Linear He₃⁵⁺ along a magnetic field of 2.4e10 T

Nuclei of charges 2, 2 and 2 are fixed on the z axis at −0.2, 0 and 0.2, at distances r₁, r₂ and r₃ from the electron. In atomic units the nonrelativistic electron has H = ½(p + A)² − 50000 − 2/r₁ − 2/r₂ − 2/r₃, with A = 50000(−y, x, 0), so B = 100000, and the lowest Landau level is at 0. In the 3D continuum, enclose E, the lowest level with L_z = −1.

Bounds, including those on constants and percentages, are rounded outwards (lower ones down, upper ones up), as are the least and greatest depths. Gaps and percentages come from the printed numbers.

A share 0.0095 of p²/2 holds the united charge's level n = 2 at −4.5/0.0095, and lowers the Landau level by 100000(1 − √0.9905) ≈ 476, so E ≥ −950.

The Landau level n costs 100000n. Let Vₙ(z) be the attraction's element between levels 0 and n. A unit charge at the origin has V₀ = √50000·[(1 − 2ζ²)g + 2ζ]/2, with ζ = √50000·|z| and g = √π exp(ζ²) erfc ζ. That peaks at ½√(50000π) ≤ 199, where (Vₙ/V₀)² = 1/8, 3/64 and 25/1024 for n = 1, 2, 3, and falls as 1/|z| − 0.00002/|z|³. On n ≥ 1, a computed matrix norm gives 1/r ≤ 0.73n√B, so the attraction uses at most 6·0.73/√100000 ≤ 0.014 of those levels' cost. Completing the square on them puts E between the lowest levels of the 1D wells V₀ (of all the nuclei) and
  W = V₀ + Y/0.986,  Y = Σ Vₙχₙ over all n ≥ 1.
Freezing z gives χₙ = Vₙ/(100000n), and Schur's test allows the smoothed χₙ = (100000n + ½p_z²)⁻¹Vₙ. The table's Y is summed from unrounded Vₙ.
z | axial attraction | V₀ | V₁ | V₂ | frozen Y | smoothed Y
0 | ∞ | 416 | 140 | 86 | 0.26 | 0.19
0.1 | 46.7 | 46.6 | 0.0571 | 2.0e-4 | 3.3e-8 | 3.3e-8
0.2 | ∞ | 411 | 140 | 86 | 0.26 | 0.19
0.2015 | 1350 | 383 | 115 | 63 | 0.16 | 0.14
0.203 | 681 | 336 | 80.2 | 37 | 0.073 | 0.072
0.206 | 348 | 254 | 37.4 | 12 | 0.015 | 0.018
0.212 | 181 | 163 | 10.2 | 1.6 | 0.0010 | 0.0014
0.23 | 80.0 | 78.6 | 0.956 | 0.035 | 9.1e-6 | 9.8e-6
0.32 | 26.8 | 26.7 | 0.0173 | 4.2e-5 | 3.0e-9 | 3.0e-9

The nodes of u″ = −q²u, q² = 2(depth + ε), count the levels below ε. Take ε = −131.9 with the frozen W's greatest depth in each step, and ε = −66 with V₀'s least. Start from u′(0) = 0, by symmetry, and carry q and u′/u unrounded.
z | greatest | q | final u′/u | least | q | final u′/u
0 to 0.005 | 417 | 23.9 | −2.86 | 283 | 20.8 | −2.18
0.005 to 0.012 | 284 | 17.4 | −5.11 | 168 | 14.3 | −3.67
0.012 to 0.02 | 169 | 8.61 | −5.95 | 115 | 9.90 | −4.59
0.02 to 0.05 | 116 | 5.64i | −6.07 | 60.9 | 3.19i | −4.96
0.05 to 0.14 | 61.1 | 11.9i | 5.57 | 46.5 | 6.24i | −2.99
0.14 to 0.18 | 112 | 6.31i | 5.85 | 53.2 | 5.06i | −2.25
0.18 to 0.193 | 235 | 14.4 | 2.92 | 111 | 9.49 | −3.53
0.193 to 0.201 | 412 | 23.7 | −1.58 | 234 | 18.3 | −6.42
0.201 to 0.21 | 398 | 23.1 | −6.54 | 185 | 15.4 | −9.10
0.21 to 0.23 | 186 | 10.4 | −10.1 | 78.5 | 5.00 | −11.8
Beyond 0.23 the depths 78.8 and 0 add a node if u′/u < −10.3 and −11.5. With 0 and 1 nodes in z > 0, −131.9 ≤ E ≤ −66.

With fine steps, and χ₁ to χ_N smoothed and used in the trial f(z)(|0⟩ + Σχₙ|n⟩):
N | lower | upper | gap/binding | seconds
0 | −91.928 | −91.912 | 0.017% | 0.9
1 | −91.9267 | −91.9190 | 0.0084% | 0.9
3 | −91.9266 | −91.9202 | 0.0070% | 0.9
10 | −91.9266 | −91.9204 | 0.0067% | 0.9
40 | −91.9266 | −91.9204 | 0.0067% | 0.9
Relative gaps use the electron's binding energy at the best upper bound, 91.9204, or about 2500 eV. The adiabatic approximation, which keeps V₀ alone, has its level between −91.9181 and −91.9123. So the fine steps account for a gap of at most 0.0064%, and that approximation misses between 0.0025% and 0.016% of the binding. The binding energy is overstated 10 times by the shared kinetic energy.

The adiabatic state has ⟨V₀⟩ ≈ 107 and √⟨z²⟩ ≈ 0.140 (uncertified), and rms distance from the axis √(4/100000) ≈ 0.00632.

At spacing R the nuclei repel with 10/R:
R | E from | to | total from | to
0.05 | −184.718 | −184.706 | 15.282 | 15.294
0.1 | −133.598 | −133.589 | −33.598 | −33.589
0.15 | −107.374 | −107.367 | −40.708 | −40.700
0.2 | −91.927 | −91.920 | −41.927 | −41.920
0.3 | −75.483 | −75.476 | −42.150 | −42.142
0.4 | −67.838 | −67.832 | −42.838 | −42.832
0.8 | −60.315 | −60.309 | −47.815 | −47.809
These points don't bracket a minimum. A lone He⁺ with L_z = −1 has its lowest level between −55.260 and −55.254, below every total here.